The best shape of cluster for the Hubbard model with exchange on the face-centred cubic lattice at n = 1

Spin-½ electrons move on an infinite three-dimensional lattice. The bond vectors, in the lattice basis, are (1,0,0), (0,1,0), (0,0,1), (1,0,−1), (1,−1,0), (0,1,−1). Each site has twelve bonds.

  H = Σ_bonds [−t T_ij + J S_i·S_j] + Σ_sites U d_i,

with T_ij = Σ_σ (c†_iσ c_jσ + h.c.), n_i = n_i↑ + n_i↓, d_i = n_i↑ n_i↓ and S_i the spin at i. Here t = 1, J = −1 and U = 6. There is n = 1 electron per site, and e is the ground-state energy per site.

Which of these clusters of five sites gives the highest lower bound on e? Sites are named by position, so 100 is the site at (1,0,0).
  (a) 001 002 010 110 111
  (b) 011 012 020 101 120
  (c) 021 110 111 112 201
  (d) 010 011 012 020 101
  (e) 001 002 010 101 110
  (f) 000 001 002 010 100
  (g) 001 002 010 011 100
  (h) 001 002 010 011 101
  (i) 010 011 100 101 110

Bounds are rounded outwards (lower ones down, upper ones up), and a tiny safety margin can shift even round values. Gaps come from the printed numbers.

Averaging a ground state over the lattice's symmetries keeps its energy and gives equivalent terms equal means. So if a cluster operator h has the same total coefficient, for each type of term, as one cell of H − μ Σ n_i, then e − μ = ⟨h⟩, which is at least the lowest level λ of h over all sectors of particle number and Sᶻ. Each bound has its own best μ, and a cluster's means refer to a mixture of the lowest states of h with the right density. A cell has six bonds, so with the sites numbered as listed, equal weights are:
cluster | bonds | shape | weight of a bond | of a site
(a) | 12 13 34 45 | path | 3/2 | 1/5
(b) | 12 13 14 35 | tree | 3/2 | 1/5
(c) | 13 23 34 35 | star | 3/2 | 1/5
(d) | 12 14 23 24 25 | triangle, two dangling sites | 6/5 | 1/5
(e) | 12 13 14 24 35 45 | triangle, 4-ring | 1 | 1/5
(f) | 12 14 15 23 24 25 45 | four triangles, one dangling site | 6/7 | 1/5
(g) | 12 13 14 15 24 34 35 | three triangles | 6/7 | 1/5
(h) | 12 13 14 15 24 25 34 45 | five triangles | 3/4 | 1/5
(i) | 12 13 15 24 25 34 35 45 | four triangles | 3/4 | 1/5

Upper bounds come from trial states. Uncorrelated sites, filled at random so as to minimize just the on-site terms, have energy 0. A Hartree–Fock state (local spins up to 0.44, a net spin of 0.44 per site) gives e ≤ −1.5768. Separate rods holding 13/24 of the bonds, in matrix-product states of bond dimension 1, give e ≤ −0.8124. A gap is the distance from a lower bound to −1.5768, relative to the energy 1.5768 gained over the uncorrelated sites.

Each bound is at its best μ. N lists the particle numbers in one optimal mixture, with uncertified probabilities.
cluster | equal weights | optimized weights | gap | N | seconds
(a) | −5.7468 | −5.5522 | 252% | 4 (0.043), 5 (0.914), 6 (0.043) | 0.2
(b) | −5.4971 | −4.8303 | 206% | 4 (0.04), 5 (0.91), 6 (0.04), others (0.01) | 0.2
(c) | −4.6792 | −4.2422 | 169% | 2 (0.018), 4 (0.017), 5 (0.931), 6 (0.017), 8 (0.017) | 0.1
(d) | −4.6237 | −4.0668 | 158% | 4 (0.39), 5 (0.22), 6 (0.39) | 0.2
(e) | −4.3676 | −4.1379 | 162% | 4 (0.005), 5 (0.990), 6 (0.005) | 0.2
(f) | −3.4722 | −3.1061 | 97% | 3 (0.07), 4 (0.27), 5 (0.24), 6 (0.42) | 0.2
(g) | −3.8575 | −3.6392 | 131% | 5 | 0.2
(h) | −3.1499 | −2.9946 | 90% | 4 (0.32), 5 (0.36), 6 (0.32) | 0.2
(i) | −3.2588 | −3.1683 | 101% | 4 (0.27), 5 (0.46), 6 (0.27) | 0.1

Cluster (h) is best either way. Reweighting helps (b) most, by 0.6668.

The weights of (a), at μ = 3, round to
  h = −1.66(T_12 + T_45)/2 − 4.34(T_13 + T_34)/2 − 1.07(S_1·S_2 + S_4·S_5)/2 − 4.93(S_1·S_3 + S_3·S_4)/2 + 3.42(d_1 + d_4)/2 − 0.34(d_2 + d_5)/2 + 2.92 d_3 − 1.71(n_1 + n_4)/2 + 0.17(n_2 + n_5)/2 − 1.46 n_3.
With 0, 1, 2, … electrons the lowest levels are about 0.00, −4.31, −6.91, −7.90, −8.552, −8.552, −8.552, −7.90, −6.91, −4.31, 0.00. The proved minimum gives e ≥ −8.5522 + 3 = −5.5522.

The weights of (f), at μ = 3.96, round to
  h = −3.22(T_12 + T_24 + T_25)/3 − 2.25(T_14 + T_15 + T_45)/3 − 0.53 T_23 − 4.16(S_1·S_2 + S_2·S_4 + S_2·S_5)/3 − 0.61(S_1·S_4 + S_1·S_5 + S_4·S_5)/3 − 1.23 S_2·S_3 + 4.11(d_1 + d_4 + d_5)/3 + 1.73 d_2 + 0.16 d_3 − 2.74(n_1 + n_4 + n_5)/3 − 1.11 n_2 − 0.11 n_3.
The levels are about 0.00, −3.76, −6.67, −7.068, −7.072, −7.064, −7.063, −6.83, −5.31, −3.85, −1.92. The proved minimum gives e ≥ −7.0719 + 3.96 = −3.1119. A separate certificate, not shown, has less rounded coefficients, and its own minimum over all particle numbers gives −3.1061.

For (h), at μ = 4.07, h is the sum over rows of the coefficient times the average of the operators.
operators | equal share | mean at equal shares (uncertified) | optimized coefficient, rounded
T_ij, total −6:
  T_12, T_15, T_24, T_45 | 1/2 | 0.61 | −3.04
  T_13, T_34 | 1/4 | 1.02 | −1.05
  T_14 | 1/8 | 0.74 | −1.2
  T_25 | 1/8 | 0.99 | −0.71
d_i, total 6:
  d_1, d_4 | 2/5 | 0.16 | 3.75
  d_2, d_5 | 2/5 | 0.20 | 1.84
  d_3 | 1/5 | 0.34 | 0.41
S_i·S_j, total −6:
  S_1·S_2, S_1·S_5, S_2·S_4, S_4·S_5 | 1/2 | 0.01 | −1.94
  S_1·S_3, S_3·S_4 | 1/4 | −0.13 | −1.33
  S_1·S_4 | 1/8 | −0.03 | −1.78
  S_2·S_5 | 1/8 | −0.07 | −0.95
n_i, total −4.07:
  n_1, n_4 | 2/5 | 0.87 | −2.36
  n_2, n_5 | 2/5 | 1.00 | −1.4
  n_3 | 1/5 | 1.26 | −0.31
The levels are about 0.00, −3.60, −6.35, −6.85, −7.065, −7.065, −7.066, −6.79, −5.60, −4.04, −2.14. The proved minimum gives e ≥ −7.0657 + 4.07 = −2.9957. A separate certificate with less rounded coefficients gives −2.9946. Equal weights let ⟨T_13⟩ exceed ⟨T_12⟩ by 0.41, and the optimum brings both to about 0.64.

The gap 1.4178 of (h) splits among the terms of H by the difference of their uncertified means:
term | coefficient per site | mean in the bound | in the best trial state | part of the gap
T_ij | −6 | 0.63774 | 0.11976 | 3.108
d_i | 6 | 0.17292 | 0.05284 | −0.720
S_i·S_j | −6 | 0.03428 | 0.19589 | −0.970

Two shapes can share H, each adding its own λ. Pairing (h) with (a), (b), (c), (d), (e), (f), (g) or (i) gains nothing at this precision.

Result: −2.9946 ≤ e ≤ −1.5768, a gap of 90%. The lower bound comes from the separate certificate for cluster (h).

With U and J set to zero, the optimized bounds become (a) −8.0001, (b) −6.9283, (c) −6.0001, (d) −6.0001, (e) −6.0001, (f) −4.0001, (g) −5.3666, (h) −4.0001 and (i) −4.3924, so now (f) and (h) tie for best.